Choosing N-representability conditions beyond P, Q and G: 7 electrons in 7 orbitals of H₃C···H···SiH₃ with H1 1.48 Å from C and 1.58 Å from Si

The reacting complex H₃C···H···SiH₃, with H1 1.48 Å from C and 1.58 Å from Si, in a straight line. Bond lengths in Å: C–H4, C–H5 1.08. We keep 7 electrons in 7 localized ROHF/6-31G* orbitals of the doublet, and freeze the other 20. Filled in the mean field: 1 = σ(C–H5), 2 = σ(C–H4), 3 = σ(C–H1–Si). Half filled: 4 = sp(C) − sp(Si). Empty: 5 = σ*(C–H1–Si), 6 = σ*(C–H4), 7 = σ*(C–H5).

H = Σ h_pq E_pq + ½ Σ (pq|rs)(E_pq E_rs − δ_qr E_ps), where E_pq = a_p†a_q + b_p†b_q, and a and b annihilate up and down electrons. Our bounds are for this finite model, defined by these rounded integrals, with h_pq = h_qp, (pq|rs) = (qp|rs) = (rs|pq) and all others zero. Repulsion integrals under 15 were replaced by their mean field. All energies are in millihartree.
h11 = −3094, h22 = −3093, h33 = −2605, h44 = −2506, h55 = −1775, h66 = −2206, h77 = −2206, h12 = −156, h13 = −54, h14 = −84, h15 = −16, h16 = −62, h17 = −326, h23 = −54, h24 = −84, h25 = −16, h26 = −326, h27 = −62, h34 = −423, h35 = 172, h45 = −416, h46 = 22, h47 = 22, h56 = 29, h57 = 29, h67 = −13
(11|11) = 694, (11|22) = 402, (11|33) = 281, (11|44) = 388, (11|55) = 274, (11|66) = 415, (11|77) = 634, (22|22) = 694, (22|33) = 281, (22|44) = 388, (22|55) = 274, (22|66) = 634, (22|77) = 415, (33|33) = 541, (33|44) = 393, (33|55) = 497, (33|66) = 278, (33|77) = 278, (44|44) = 440, (44|55) = 371, (44|66) = 387, (44|77) = 388, (55|55) = 496, (55|66) = 273, (55|77) = 273, (66|66) = 633, (66|77) = 423, (77|77) = 633
(12|12) = 15, (14|14) = 27, (16|16) = 21, (17|17) = 152, (24|24) = 27, (26|26) = 152, (27|27) = 21, (34|34) = 89, (35|35) = 112, (45|45) = 69, (46|46) = 23, (47|47) = 23, (67|67) = 21
(11|12) = 19, (11|15) = 16, (11|26) = 91, (11|27) = 31, (11|34) = 94, (11|45) = 104, (11|46) = −27, (11|47) = 24, (11|56) = −15, (22|12) = 19, (22|16) = 31, (22|17) = 91, (22|25) = 16, (22|34) = 94, (22|45) = 104, (22|46) = 24, (22|47) = −27, (22|57) = −15, (33|14) = 30, (33|17) = 43, (33|24) = 30, (33|26) = 43, (33|34) = −22, (33|35) = −120, (44|14) = 23, (44|17) = 80, (44|24) = 23, (44|26) = 80, (44|34) = 68, (44|35) = −19, (44|45) = 77, (55|14) = 26, (55|17) = 47, (55|24) = 26, (55|26) = 47, (55|35) = −117, (66|16) = 23, (66|17) = 97, (66|34) = 95, (66|45) = 106, (66|46) = 15, (66|47) = −21, (77|26) = 97, (77|27) = 23, (77|34) = 95, (77|45) = 106, (77|46) = −21, (77|47) = 15
(12|16) = 15, (12|27) = 15, (14|17) = 18, (14|47) = 15, (16|67) = 18, (17|26) = 38, (17|34) = 31, (17|45) = 35, (17|47) = −18, (24|26) = 18, (24|46) = 15, (26|34) = 31, (26|45) = 35, (26|46) = −18, (27|67) = 18, (34|45) = 66

How cheaply can we bound the energy E of the lowest doublet to within 0.5? The variational 2-RDM (two-electron reduced density matrix) lower bound, or bootstrap, is a semidefinite program. Its unknowns are the one- and two-body moments (expectation values), and it minimizes ⟨H⟩ under conditions that the true state meets. The moments that it finds, the minimizer, need not be those of any state. They can be taken real, and averaged over spin rotations. For an open shell, averaging over rotations makes the program smaller but the bound weaker. We start with the sum rules ⟨N⟩ = 7, ⟨E_pq N⟩ = 7⟨E_pq⟩ and ⟨S²⟩ = ¾, and with ⟨O†O⟩ ≥ 0 for every O that removes two electrons (the P condition), adds two (Q) or moves one (G). At each step we try further conditions, going on to larger ones, up to a limit, if none gains much. We shortlist them by their results, and from that list keep the cheapest that meets the target, or else the cheapest that gains at least two thirds as much as the best.

For orbital 1, say, α1 = a1†a1, β1 = b1†b1, α1′ = 1 − α1, n1 = E11, m1 = 2 − n1, q1 = n1 − 1, S1 is its spin, and z1, s1 and d1 project on zero, single and double occupation. A configuration lists the number of electrons in each orbital. The upper bound comes from a trial state, here the lowest doublet eigenvector, at −12192.45. Its main configurations, with their weights rounded down, are 2221000 96.0%, 2211100 1.1%, 2021020 0.70%, 0221002 0.69%, 2201200 0.58%, 2212000 0.14%. Numbers are computed in floating point unless they are called proved. Proved bounds are rounded outwards. Unproved energies and gains can be off by 1 in their last digit, as we round them so that they add up. Working uses the printed numbers, an expectation value given without working uses the unrounded moments, and a 0 may be a small number rounded.

Step 1. P, Q and G give −12200.25, which leaves a gap of 7.80. We show a few of the moments, rounded, in units of 10⁻⁴. We mostly pick ones that differ a lot from the trial state's, or that a test below depends on.
moment | meaning | trial state | minimizer
d5 | σ*(C–H1–Si) doubly occupied | 59 | 115
m1n5 | holes in σ(C–H5) times electrons in σ*(C–H1–Si) | 11 | 114
m2n5 | holes in σ(C–H4) times electrons in σ*(C–H1–Si) | 11 | 113
m3n5 | holes in σ(C–H1–Si) times electrons in σ*(C–H1–Si) | 355 | 481
S3·S5 | spin correlation of σ(C–H1–Si) and σ*(C–H1–Si) | 29 | 9
S4·S5 | spin correlation of orbital 4 and σ*(C–H1–Si) | −62 | −75
E53² | a pair from σ(C–H1–Si) to σ*(C–H1–Si) | −1521 | −1815
Against the trial state, the minimizer changes the terms of H that move no electrons by +9.1. Among the others, it saves most on moving a pair from σ(C–H1–Si) to σ*(C–H1–Si) (−3.3), then a pair from σ(C–H4) to σ*(C–H4) (−2.1), then a pair from σ(C–H5) to σ*(C–H5) (−2.1).

To find the numbered tests, we scan thousands of simple inequalities at the minimizer, and pick a few that it breaks, favouring short ones with a large estimated gain. For contrast, we sometimes add one that it meets.

(1) An odd number of electrons in σ(C–H1–Si), orbital 4 and σ*(C–H1–Si) leaves a net spin. With Y = m3 − q4 − n5 and T = S3 + S4 + S5, Y + 2Tz is odd, so its square is at least 1, and averaging over rotations gives 3Y² + 4T² ≥ 3.
⟨Y²⟩ = ⟨1 + m3 + n5 + 2 z3 − s4 + 2 d5 − 2 m3q4 − 2 m3n5 + 2 q4n5⟩ = 10000 + 281 + 270 + 2(114) − 9938 + 2(115) − 2(43) − 2(481) + 2(−4) = 15
⟨T²⟩ = ⟨¾ s3 + ¾ s4 + ¾ s5 + 2 S3·S4 + 2 S3·S5 + 2 S4·S5⟩ = ¾(53) + ¾(9938) + ¾(40) + 2(−55) + 2(9) + 2(−75) ≈ 7281
⟨3Y² + 4T² − 3⟩ = 3(15) + 4(7281) − 30000 = −831, which is impossible. The trial state gives 5.3.

(2) The spin of orbital 4 can couple to σ*(C–H1–Si) only while that holds one electron, and S4·S5 is −¾ in a singlet and ¼ in a triplet. So S4·S5 ≥ −¾ s5.
⟨¾ s5 + S4·S5⟩ = ¾(40) + (−75) = −45, which is impossible. The trial state gives 40. Mixing in 45/85 ≈ 53% of the trial state would repair it, so alone it can close at most that much of the gap.

Erdahl's T1 condition is ⟨O†O + OO†⟩ ≥ 0 for any sum O of products of three annihilators. The three-body terms cancel. T2 is like T1, but for products of a creator followed by two annihilators. Braces limit O to some orbitals. Three sets in braces give the orbitals for each of O's three factors. We can ask that a few orbitals have a positive reduced density matrix, with only the electron numbers and spins that the other orbitals can complete. Its higher moments are new unknowns, shared with any other condition on those orbitals. Occupation probabilities are only the diagonal of a density matrix: each pattern of up and down electrons on the orbitals gets a nonnegative probability.
A condition's cost is its number of Lagrange multipliers: one for an equation or inequality, and r(r + 1)/2 for each spin block with r rows, which makes 3724 for P, Q and G. Its least eigenvalue is that of its matrix at the current minimizer, in the moments' units, with a row for each distinct product of operators. Its gain is the rise in the bound when we add it and solve again. A density matrix has a row for each allowed state. Higher moments are chosen to make the least eigenvalue as large as possible, even where kept conditions share them.
To search for good orbitals for a type of condition, we estimate the gains of many choices, solve with up to three of the most promising, and list the best. Other candidates may just take the orbitals of a numbered test. In all we solve with 15 conditions, and list 7.
condition | cost | least eigenvalue | gain
(2) alone | 1 | – | 0.15
density matrix of {4,5} | 15 | −8.7 | 0.19
(1) for every choice of orbitals | 35 | – | 0.70
occupation probabilities of {3,4,5} | 36 | −2.2 | 0.70
T1 on {1,4,6,7} | 220 | −53 | 1.33
T1 on {4,7}{1,3,4}{1,4,5,7} | 423 | −53 | 1.97
T2 on {2,4,6} | 423 | −62 | 1.19
We keep T1 on {1,4,6,7}, and the gap falls to 6.47.

Step 2.
moment | meaning | trial state | minimizer
d5 | σ*(C–H1–Si) doubly occupied | 59 | 114
m1n5 | holes in σ(C–H5) times electrons in σ*(C–H1–Si) | 11 | 170
m3n5 | holes in σ(C–H1–Si) times electrons in σ*(C–H1–Si) | 355 | 473
S2·S4 | spin correlation of σ(C–H4) and orbital 4 | −4 | 18
E53² | a pair from σ(C–H1–Si) to σ*(C–H1–Si) | −1521 | −1797

(3) Let T = S2 + S6, the spin of σ(C–H4) and σ*(C–H4), and R = S − T. They must couple to spin ½, so T·S = ½(S² + T² − R²) is 0 if T² = 0, and otherwise has these ranges: T² = ¾, −¼ to ¾; T² = 2, −½ to 1. So T² − T·S ≥ 0.
⟨T·R⟩ = ⟨S1·S2 + S2·S3 + S2·S4 + S2·S5 + S2·S7 + S1·S6 + S3·S6 + S4·S6 + S5·S6 + S6·S7⟩ = −10 + 12 + 18 + 8 + 11 + 9 + 3 + 15 + 7 + (−4) = 69
With T·S = T² + T·R, ⟨T² − T·S⟩ = ⟨−T·R⟩ = −69, which is impossible. The trial state gives 9.2.

(4) W = S4·S5 − 2 S3·S5 vanishes unless σ*(C–H1–Si) has an unpaired electron. If only orbital 4 has one too, W ≥ −¾, and if only 3 has, W ≥ −½. If both have, W is −¼ in the quartet and ¼ ± ½√7 in the doublets. So, rounding down, W ≥ −(9/8) s5.
⟨(9/8) s5 + S4·S5 − 2 S3·S5⟩ = (9/8)(50) + (−75) − 2(15) ≈ −49, which is impossible. The trial state gives 32. So alone it can close at most 49/81 ≈ 60% of the gap.

(5) This tests the spins and occupations of σ(C–H1–Si), orbital 4 and σ*(C–H1–Si) with the T1 operators u = a3a4b5 and v = a3b4a5, writing (u,v) for ⟨u†v + vu†⟩.
(u,u) = ⟨α3α4β5 + α3′α4′β5′⟩ = ⟨¼ m3 + ¼ n5 − ¼ m3q4 − ¼ m3n5 + ¼ q4n5 + ⅓ S3·S4 − ⅓ S3·S5 − ⅓ S4·S5⟩ = ¼(290) + ¼(278) − ¼(34) − ¼(473) + ¼(−26) + ⅓(−59) − ⅓(15) − ⅓(−75) ≈ 9.1
(v,v) = ⟨α3β4α5 + α3′β4′α5′⟩ = ⟨¼ m3 + ¼ n5 − ¼ m3q4 − ¼ m3n5 + ¼ q4n5 − ⅓ S3·S4 + ⅓ S3·S5 − ⅓ S4·S5⟩ = ¼(290) + ¼(278) − ¼(34) − ¼(473) + ¼(−26) − ⅓(−59) + ⅓(15) − ⅓(−75) ≈ 58
(u,v) = ⟨−a4†b5†b4a5⟩ = ⟨⅔ S4·S5⟩ = ⅔(−75) = −50
For O = 2u + v, (O,O) = 4(9.1) + 58 + 4(−50) ≈ −106, which is impossible. The trial state gives 1.5.

We solve with 14 conditions, and list 8.
condition | cost | least eigenvalue | gain
(4) alone | 1 | – | 0.11
(3) for every choice of orbitals | 21 | – | 0.51
(5) for every choice of orbitals | 105 | – | 0.61
T1 on {2,3,4,5} | 220 | −32 | 1.14
density matrices of {2,4,6}, {3,4,5} and {4,5,6} | 315 | −4.9 | 2.33
T1 on {4,7}{1,3,4}{1,4,5,7} | 423 | −33 | 1.05
T1 on {2,4}{2,5,6}{2,3,4,6} | 423 | −53 | 1.62
T2 on {3,4,5} | 423 | −54 | 1.13
We keep the density matrices of {2,4,6}, {3,4,5} and {4,5,6}, and the gap falls to 4.14.

Step 3.
moment | meaning | trial state | minimizer
m1n7 | holes in σ(C–H5) times electrons in σ*(C–H5) | 325 | 371
m2m3 | holes in σ(C–H4) times holes in σ(C–H1–Si) | 10 | 156
m3n6 | holes in σ(C–H1–Si) times electrons in σ*(C–H4) | 10 | 156
E21² | a pair from σ(C–H5) to σ(C–H4) | 28 | 66
E53² | a pair from σ(C–H1–Si) to σ*(C–H1–Si) | −1521 | −1647

(6) This tests the amplitude for moving a pair from σ(C–H5) to σ(C–H4) with the T1 operators u = a1b1a7 and v = a2b2a7.
(u,u) = ⟨α1β1α7 + α1′β1′α7′⟩ = ⟨½ n7 + z1 − ½ m1n7⟩ = ½(207) + 86 − ½(371) = 4
(v,v) = ⟨α2β2α7 + α2′β2′α7′⟩ = ⟨½ n7 + z2 − ½ m2n7⟩ = ½(207) + 87 − ½(128) = 126.5
(u,v) = ⟨a2†b2†b1a1⟩ = ⟨½ E21²⟩ = ½(66) = 33
For O = 5u − v, (O,O) = 25(4) + 126.5 − 10(33) = −103.5, which is impossible. The trial state gives 80.

(7) An orbital that is empty or doubly occupied acts as a spin ½ (Anderson's pseudospin), which adding a pair flips. W = ¼[(n1 − 1)(n4 − 1) + (E14² + E41²)] is a product of the pseudospins of σ(C–H5) and orbital 4. It is ¼ or −¾ if neither is singly occupied, and otherwise 0. So W ≤ ¼(1 − s4).
⟨¼(1 − s4) − W⟩ = ⟨¼ − ¼ q4 − ¼ s4 + ¼ m1q4 − ½ E41²⟩ = 2500 − ¼(24) − ¼(9957) + ¼(5) − ½(0) = 6, so it holds. The trial state gives 11.

We solve with 32 conditions, and list 12. From a long list like this one we also drop some at random, but never the best of all.
condition | cost | least eigenvalue | gain
(7) alone | 1 | – | 0.00
T1 on {1,2,7} | 37 | −6.4 | 0.08
T2 on {3,6} | 39 | −3.3 | 0.00
(6) for every choice of orbitals | 210 | – | 0.06
T1 on {1,2,4,7} | 220 | −18 | 0.32
density matrices of {1,2,6}, {1,2,7} and {1,4,7} | 315 | −1.5 | 0.73
T1 on {1,2}{1,6,7}{1,5,6,7} | 396 | −22 | 0.29
density matrices of {1,2,4}, {1,2,6}, {1,2,7} and {1,4,7} | 420 | −1.7 | 0.76
T1 on {2,4}{2,5,6}{2,3,4,6} | 423 | −20 | 0.35
T1 on {1,2,4,6,7} | 875 | −29 | 0.74
density matrices of {1,2,4,7} and {1,2,6,7} | 1886 | −0.82 | 1.46
T1 on {1,2,3,4,5,7} | 2695 | −30 | 1.38
We keep the density matrices of {1,2,4,7} and {1,2,6,7}, and the gap falls to 2.68.

Step 4.
moment | meaning | trial state | minimizer
m2m3 | holes in σ(C–H4) times holes in σ(C–H1–Si) | 10 | 152
m3n6 | holes in σ(C–H1–Si) times electrons in σ*(C–H4) | 10 | 157
n5n6 | electrons in σ*(C–H1–Si) times electrons in σ*(C–H4) | 10 | 154
E53² | a pair from σ(C–H1–Si) to σ*(C–H1–Si) | −1521 | −1619
E62E54 | electrons from σ(C–H4) to σ*(C–H4) and from orbital 4 to σ*(C–H1–Si) | −338 | −494
Against the trial state, the minimizer changes the terms of H that move no electrons by +3.81. Among the others, it saves most on moving a pair from σ(C–H1–Si) to σ*(C–H1–Si) (−1.10), then two electrons from σ(C–H4) and orbital 4 to σ*(C–H1–Si) and σ*(C–H4) (−1.09), then two electrons from σ(C–H5) and orbital 4 to σ*(C–H1–Si) and σ*(C–H5) (−1.07).

We solve with 11 conditions, and list 6.
condition | cost | least eigenvalue | gain
T1 on {2,4,5,6} | 220 | −8.8 | 0.05
density matrices of {1,2,3}, {1,3,7} and {3,4,7} | 315 | −1.7 | 0.08
density matrices of {1,2,3}, {1,3,7}, {3,4,7} and {3,6,7} | 420 | −1.8 | 0.08
T2 on {2,3,4,6} | 2380 | −26 | 0.07
T2 on {2,3,4}†{2,3,5}{1,3,4,5,6,7} | 5691 | −24 | 0.47
all of T1 | 6958 | −37 | 1.40
We keep all of T1, and the gap falls to 1.28.

Step 5.
moment | meaning | trial state | minimizer
m1m3 | holes in σ(C–H5) times holes in σ(C–H1–Si) | 10 | 45
m2m3 | holes in σ(C–H4) times holes in σ(C–H1–Si) | 10 | 45
m3n6 | holes in σ(C–H1–Si) times electrons in σ*(C–H4) | 10 | 46
E53² | a pair from σ(C–H1–Si) to σ*(C–H1–Si) | −1521 | −1583
E62E54 | electrons from σ(C–H4) to σ*(C–H4) and from orbital 4 to σ*(C–H1–Si) | −338 | −434

Doublet or quartet limits O to that spin. Three-positivity is ⟨O†O⟩ ≥ 0 for every O with terms of degree one and three, with the three-body moments as new unknowns.
We solve with 14 conditions, and list 8.
condition | cost | least eigenvalue | gain
occupation probabilities of {1,2,3} | 36 | 0.33 | 0.00
density matrices of {1,2,3}, {1,2,5}, {1,3,4} and {1,3,5} | 420 | 0.02 | 0.00
three-positivity on {1,2,3} | 1094 | 1.4 | 0.00
T2 on {3,4,5,6} | 2380 | −0.01 | 0.00
quartet T2 on {1,2,3,4,6,7}†{1,3,4,5,6,7}{2,3,4,5,6,7} | 8001 | −0.56 | 0.01
T2 on {1,2,3,4,5,6}†{3,5}{2,3,4,5,6,7} | 8745 | −9.0 | 0.36
T2 on {1,3,4,5,7} | 9150 | −4.1 | 0.08
three-positivity on {2,3,4,5,6} | 21330 | −9.8 | 0.29
We keep T2 on {1,2,3,4,5,6}†{3,5}{2,3,4,5,6,7}, and the gap falls to 0.92.

Step 6.
moment | meaning | trial state | minimizer
m1m3 | holes in σ(C–H5) times holes in σ(C–H1–Si) | 10 | 62
m3n7 | holes in σ(C–H1–Si) times electrons in σ*(C–H5) | 10 | 64
n5n7 | electrons in σ*(C–H1–Si) times electrons in σ*(C–H5) | 10 | 60
E53² | a pair from σ(C–H1–Si) to σ*(C–H1–Si) | −1521 | −1562
E71E54 | electrons from σ(C–H5) to σ*(C–H5) and from orbital 4 to σ*(C–H1–Si) | −338 | −405

We solve with 4 conditions, and list 3.
condition | cost | least eigenvalue | gain
three-positivity on {1,3,4,5} | 5732 | −8.1 | 0.04
three-positivity on {2,3,4,5,6} | 21330 | −13 | 0.11
T2 on {1,2,3,4,6,7} | 27531 | −4.0 | 0.08
We keep three-positivity on {2,3,4,5,6}, and the gap falls to 0.81.

Step 7.
moment | meaning | trial state | minimizer
m1m3 | holes in σ(C–H5) times holes in σ(C–H1–Si) | 10 | 60
m1n5 | holes in σ(C–H5) times electrons in σ*(C–H1–Si) | 11 | 61
m3n7 | holes in σ(C–H1–Si) times electrons in σ*(C–H5) | 10 | 60
E53² | a pair from σ(C–H1–Si) to σ*(C–H1–Si) | −1521 | −1558
E71E54 | electrons from σ(C–H5) to σ*(C–H5) and from orbital 4 to σ*(C–H1–Si) | −338 | −410
Against the trial state, the minimizer changes the terms of H that move no electrons by +1.80. Among the others, it saves most on moving two electrons from σ(C–H5) and orbital 4 to σ*(C–H1–Si) and σ*(C–H5) (−0.50), then a pair from σ(C–H1–Si) to σ*(C–H1–Si) (−0.41), then an electron from σ(C–H5) to σ(C–H1–Si) (−0.23).

condition | cost | least eigenvalue | gain
three-positivity on {1,2,4,6,7} | 21330 | −2.5 | 0.13
T2 on {1,2,4,5,6,7} | 27531 | −4.7 | 0.04
We keep three-positivity on {1,2,4,6,7}, and the gap falls to 0.68.

We stop here, as the program now has too many unknowns.

T2′ extends T2 by letting each of its two squares add its own single annihilators, on any of the same orbitals, to O.
These seven additions cost 60784, and fall short of the target. Leaving out each addition in turn would lose 0.00, 0.00, 0.01, 0.27, 0.20, 0.09 and 0.13. For comparison, P, Q and G would leave 1.90 with all of T1 at a cost of 6958, or 0.16 with all of T2′ at a cost of 74781.

For the member of the multiplet with Sz = S, which S₊ annihilates, instead of the average over rotations, P, Q and G alone would cost 10675 and leave an energy gap of 2.69.

For the conditions that we kept, the Lagrange multipliers write H as a constant plus terms with nonnegative expectation values (a sum-of-squares certificate, too long to print). Rounding them and the trial state, checking in exact arithmetic and rounding the result outwards proves −12193.13 ≤ E ≤ −12192.44.
Evaluating the certificate in the trial state shows where the remaining gap is, rounded so as to add up: 0.01 in P, 0.01 in Q, 0.22 in G, 0.01 in the density matrices of {2,4,6}, {3,4,5} and {4,5,6}, 0.02 in the density matrices of {1,2,4,7} and {1,2,6,7}, 0.11 in all of T1, 0.20 in T2 on {1,2,3,4,5,6}†{3,5}{2,3,4,5,6,7}, 0.06 in three-positivity on {2,3,4,5,6} and 0.04 in three-positivity on {1,2,4,6,7}. The other condition has under 0.01.